The 0–0 Franck–Condon factor for ²⁰⁵Tl¹⁶O⁻ → ²⁰⁵Tl¹⁶O

In the photodetachment of ²⁰⁵Tl¹⁶O⁻, each electronic state has a vibrational Hamiltonian H = −B d²/dρ² + V on ρ = r/rₑ > 0, where r is the bond length and z = 1 − 1/ρ. In cm⁻¹, for the reduced mass 14.837 u, without rotation or electron spin:

²⁰⁵Tl¹⁶O⁻ (¹Σ⁺): rₑ = 2.023 Å, B = 0.2776, V = 304800z² − 409000z³ − 351000z⁴ − 266000z⁵ + 15000000z⁶, fitted to CCSD(T)/def2-TZVPPD energies from 1.80 to 2.36 Å.
²⁰⁵Tl¹⁶O (²Σ⁺): rₑ = 2.035 Å, B = 0.2744, V = 227100z² − 294000z³ + 86000z⁴ − 832000z⁵ + 5900000z⁶, fitted to CCSD(T)/def2-TZVPP energies from 1.81 to 2.46 Å.

Outside those ranges each V is only made to keep a single well. These rounded numbers define the problem. Use energy bounds to enclose q, the squared overlap in r of the two exact ground states. All claims are about this model, not about experiment.

Bounds, including any figure marked "at least", are rounded outwards (lower ones down, upper ones up), with Eckart's ε − L and α rounded up, and β − L down. Percentages, ratios and ⟨V⟩ (as ε less the kinetic energy) come from the printed numbers, but ε − L for several functions does not.

If a trial state has energy ε, and L ≤ E₀ and ε < β ≤ E₁, then Eckart's inequality limits its angle α from the ground state: sin²α ≤ (ε − L)/(β − L), in radians. A better L is Temple's, ε − σ²/(β − ε), where σ² is the energy variance. Kratzer's potential D(z − η)² supplies a first L, and β, through its levels D(1 − η)²(1 − g/n²), with g = D/B and n = v + ½ + √(g + ¼).

For ²⁰⁵Tl¹⁶O⁻, V ≥ 230800(z − 0.00035)² − 0.13 (g = 831410) gives L = 252.6, and V ≥ 232000(z − 0.001)² − 1 gives β = 757. The state ρ^1046 exp(−1044ρ) has kinetic energy 0.2776·1044²/2091 = 144.699 and ⟨V⟩ ≈ 145.360, so ε ≤ 290.059. Then sin²α ≤ 37.5/504.4, and α ≤ 0.277. Its energy variance is 110.2, so Temple's bound is L = 289.822, which gives sin²α ≤ 0.237/467.1 and α ≤ 0.0226. On a grid, uncertified, α = 0.0061.

For ²⁰⁵Tl¹⁶O, V ≥ 168800z² (g = 615160) gives L = 215.0, and V ≥ 170000(z − 0.001)² − 1 gives β = 643.8. The state ρ^910 exp(−908ρ) has kinetic energy 0.2744·908²/1819 = 124.372 and ⟨V⟩ ≈ 124.778, so ε ≤ 249.150. Then sin²α ≤ 34.2/428.8, and α ≤ 0.287. Its energy variance is 89.45, so Temple's bound is L = 248.922, which gives sin²α ≤ 0.228/394.8 and α ≤ 0.0241. On a grid, uncertified, α = 0.0063.

In r the trial states decay as exp(−516.06525r) and exp(−446.19165r), and peak at 2.0269 and 2.0395 Å. With I(n, k) = Γ(n)/kⁿ their overlap is

I(1957, 962.2569)/√(I(2093, 1032.1305)·I(1821, 892.3833)) ≈ 0.98927 ≈ cos 0.14661.

Angles between states obey the triangle inequality, so with Temple's bounds the exact states are 0.14661 ± 0.0467 apart, and 0.963 ≤ q ≤ 0.991. The table's later rows mix in neighbouring powers of ρ, equally on both sides, and θ is the angle between the two trial states.

functions | L from | ε − L of ²⁰⁵Tl¹⁶O⁻ | α of ²⁰⁵Tl¹⁶O⁻ | ε − L of ²⁰⁵Tl¹⁶O | α of ²⁰⁵Tl¹⁶O | θ | q | width/0.979190 | time
1 | Kratzer | 37.5 | 0.277 | 34.2 | 0.287 | 0.1466 | [0.57, 1.00] | 44% | –
1 | Temple | 0.237 | 0.0226 | 0.228 | 0.0241 | 0.14661 | [0.963, 0.991] | 2.9% | 6 ms
3 | Temple | 0.237 | 0.0226 | 0.227 | 0.0240 | 0.14590 | [0.963, 0.991] | 2.9% | 8 ms
5 | Temple | 0.000125 | 0.000518 | 0.000152 | 0.000621 | 0.144791 | [0.97885, 0.97951] | 0.067% | 10 ms
7 | Temple | 3.94×10⁻⁶ | 9.19×10⁻⁵ | 4.81×10⁻⁷ | 3.50×10⁻⁵ | 0.1447898 | [0.979145, 0.979219] | 0.0076% | 20 ms
9 | Temple | 4.83×10⁻⁸ | 1.02×10⁻⁵ | 9.21×10⁻⁸ | 1.53×10⁻⁵ | 0.14478976 | [0.979174, 0.979190] | 0.0016% | 30 ms

Three functions gain almost nothing over one. From 1 to 9 functions the sum of Temple's two gaps shrinks 3300000-fold, but that of the angles, which go as their square roots, only 1800-fold. In the last row ²⁰⁵Tl¹⁶O contributes 60% of the total. Harmonic states exp(−a(r − rₑ)²/2), with a₁ = 256.039 and a₂ = 219.679 Å⁻² and centres 0.012 Å apart, would give q = [2√(a₁a₂)/(a₁ + a₂)]·exp(−0.012²a₁a₂/(a₁ + a₂)) ≈ 0.98024, too high by at least 0.0010. Since q > ½, no other level of ²⁰⁵Tl¹⁶O can take a larger share than v = 0. The nine functions put the zero-point energies in [289.99502, 289.99503] and [249.08972, 249.08973], so it changes by an amount in [−40.90531, −40.90529] cm⁻¹.

Gaps and ratios use the printed bounds unless stated. Intermediate decimals and uncertified values are each rounded from full precision.